Density-matrix conditions for 1H-azepine in the Hubbard model

The molecule is C₆H₇N, with the SMILES C1=CC=CNC=C1. Its seven heavy atoms, numbered in that order, have one π orbital each, and the seven bonds are 1–2–…–7 and 1–7. The Hamiltonian is H = −t Σ hᵢⱼ + Σ εᵢnᵢ + U Σ nᵢ↑nᵢ↓, where hᵢⱼ = Σσ (c†ᵢσ cⱼσ + h.c.) hops along a bond. Here t = 1 and U = 3, so energies are in units of t. The site energy εᵢ is −3 on nitrogen 5, and 0 elsewhere.

We bound E₀, the lowest energy of this finite lattice model with eight π electrons and any spin, by minimizing ⟨H⟩ under conditions that every two-electron density matrix obeys. The dual solutions are verified in interval arithmetic.

Bounds are rounded outwards (lower ones down, upper ones up). Gaps, gains and their percentages come from the printed numbers.

The Hückel levels are −3.607, −1.712, −1.247, −0.113, 0.445, 1.431 and 1.802, so eight free electrons close a shell below a gap of 0.558. The best determinant found, which breaks spin symmetry with |n↑ − n↓| up to 0.69, gives E₀ ≤ −6.643 and a Lanczos vector of spin 0 over 1225 determinants gives E₀ ≤ −7.245, a correlation energy of 0.602.

Averaged over spin rotations and the symmetry (1↔2, 3↔7, 4↔6), the one- and two-electron density matrices have 353 distinct entries, which fix ⟨H⟩ and are tied by ⟨Σnᵢ⟩ = 8 and ⟨c†c(Σnᵢ − 8)⟩ = 0. Condition D asks for ⟨A†A⟩ ≥ 0 for every combination A of products cc, which gives blocks of 28 singlet and 21 triplet pairs. Alone, it lets all 28 electron pairs take the ground state of two electrons with the one-body terms divided by 7. That energy is at least −0.7780 for a singlet and −0.7598 for a triplet, so E₀ ≥ 28×(−0.7780) = −21.7840. This puts 5.60 electrons in one orbital.

Q does the same for c†c†, and G for c†c less a constant, with 49 charge and 49 spin operators. T1 and T2 ask for ⟨A†A + AA†⟩ ≥ 0 with A made of ccc or of c†cc, in which three-electron terms cancel; T2 has 343 spin-½ and 147 spin-3/2 operators. Symmetry splits the blocks further.

conditions | largest block | seconds | E₀ ≥ | gap/correlation energy
DQ | 16 | 0.2 | −8.146 | 150%
DG | 25 | 0.5 | −7.474 | 38%
DQG | 25 | 0.5 | −7.363 | 20%
DQG + T1 | 56 | 1.4 | −7.284 | 6.5%
DQG + T2 terms within a bond | 25 | 0.6 | −7.363 | 20%
DQG + T2 terms on any two atoms | 67 | 1 | −7.339 | 16%
DQG + T1 + T2 | 172 | 9.6 | −7.261 | 2.7%

The optima found violate the missing conditions by these lowest eigenvalues, for A with a unit vector of coefficients over distinct products of spin orbitals.

optimum | Q (singlet, triplet) | G (charge, spin) | T1 (spin ½, 3/2) | T2 (spin ½, 3/2)
D | −2.9, −2.9 | −11, −17 | −3.0, −3.0 | −17, −17
DQ | imposed | −0.32, −0.30 | −0.11, −0.066 | −0.39, −0.30
DG | −0.064, −0.017 | imposed | −0.041, −0.029 | −0.069, −0.040
DQG | imposed | imposed | −0.021, −0.015 | −0.029, −0.024
DQG + T1 | imposed | imposed | imposed | −0.0055, −0.0080

A most violated T2 operator at the DQG optimum has 1%, 37% and 62% of its weight on one, two and three atoms. Of the 0.102 that T1 and T2 gain together, T1 alone brings 77% and T2 within bonds 0%. Taking one block out of DQG lowers its unrounded bound by 0.135 for G's spin block, 0.085 for Q's singlets, 0.049 for G's charge block, 0.029 for D's singlets and 0.003 for Q's triplets, and by under 0.001 for D's triplets. Some of the uncertified optimal moments compare with the symmetry-averaged trial state's as follows.

moment | DQ | DQG | all five | trial state
⟨n₁⟩ | 1.020 | 1.018 | 1.013 | 1.011
⟨n₃⟩ | 1.044 | 1.044 | 1.046 | 1.046
⟨n₄⟩ | 1.012 | 1.020 | 1.017 | 1.015
⟨n₅⟩ | 1.848 | 1.836 | 1.848 | 1.855
⟨n₁↑n₁↓⟩ | 0.088 | 0.121 | 0.127 | 0.128
⟨n₃↑n₃↓⟩ | 0.102 | 0.144 | 0.151 | 0.152
⟨n₄↑n₄↓⟩ | 0.086 | 0.120 | 0.124 | 0.125
⟨n₅↑n₅↓⟩ | 0.848 | 0.837 | 0.851 | 0.858
⟨h₁₂⟩ | 1.450 | 1.222 | 1.298 | 1.326
⟨h₁₇⟩ | 0.654 | 0.856 | 0.780 | 0.752
⟨h₃₄⟩ | 1.516 | 1.311 | 1.380 | 1.405
⟨h₄₅⟩ | 0.507 | 0.559 | 0.535 | 0.524
⟨S₁·S₂⟩ | −0.787 | −0.394 | −0.419 | −0.433
⟨S₁·S₇⟩ | −0.175 | −0.213 | −0.171 | −0.154
⟨S₃·S₄⟩ | −0.838 | −0.430 | −0.452 | −0.464
⟨S₄·S₅⟩ | −0.034 | −0.031 | −0.027 | −0.023
natural occupation 3 | 1.874 | 1.850 | 1.850 | 1.850
natural occupation 4 | 1.783 | 1.494 | 1.578 | 1.609
natural occupation 5 | 0.226 | 0.516 | 0.424 | 0.390
natural occupation 6 | 0.126 | 0.144 | 0.147 | 0.147

As the electron number N varies, the first three rungs give these lower bounds.

N | best determinant | trial spin | E₀ ≤ | DQ | DG | DQG | last gap/correlation energy
6 | −8.723 | 0 | −9.477 | −10.366 | −9.647 | −9.591 | 15%
7 | −7.703 | 1/2 | −8.439 | −9.524 | −8.868 | −8.706 | 36%
8 | −6.643 | 0 | −7.245 | −8.146 | −7.474 | −7.363 | 20%
9 | −4.273 | 1/2 | −4.870 | −5.653 | −5.409 | −5.072 | 34%
10 | −1.591 | 0 | −2.159 | −2.585 | −2.711 | −2.206 | 8.3%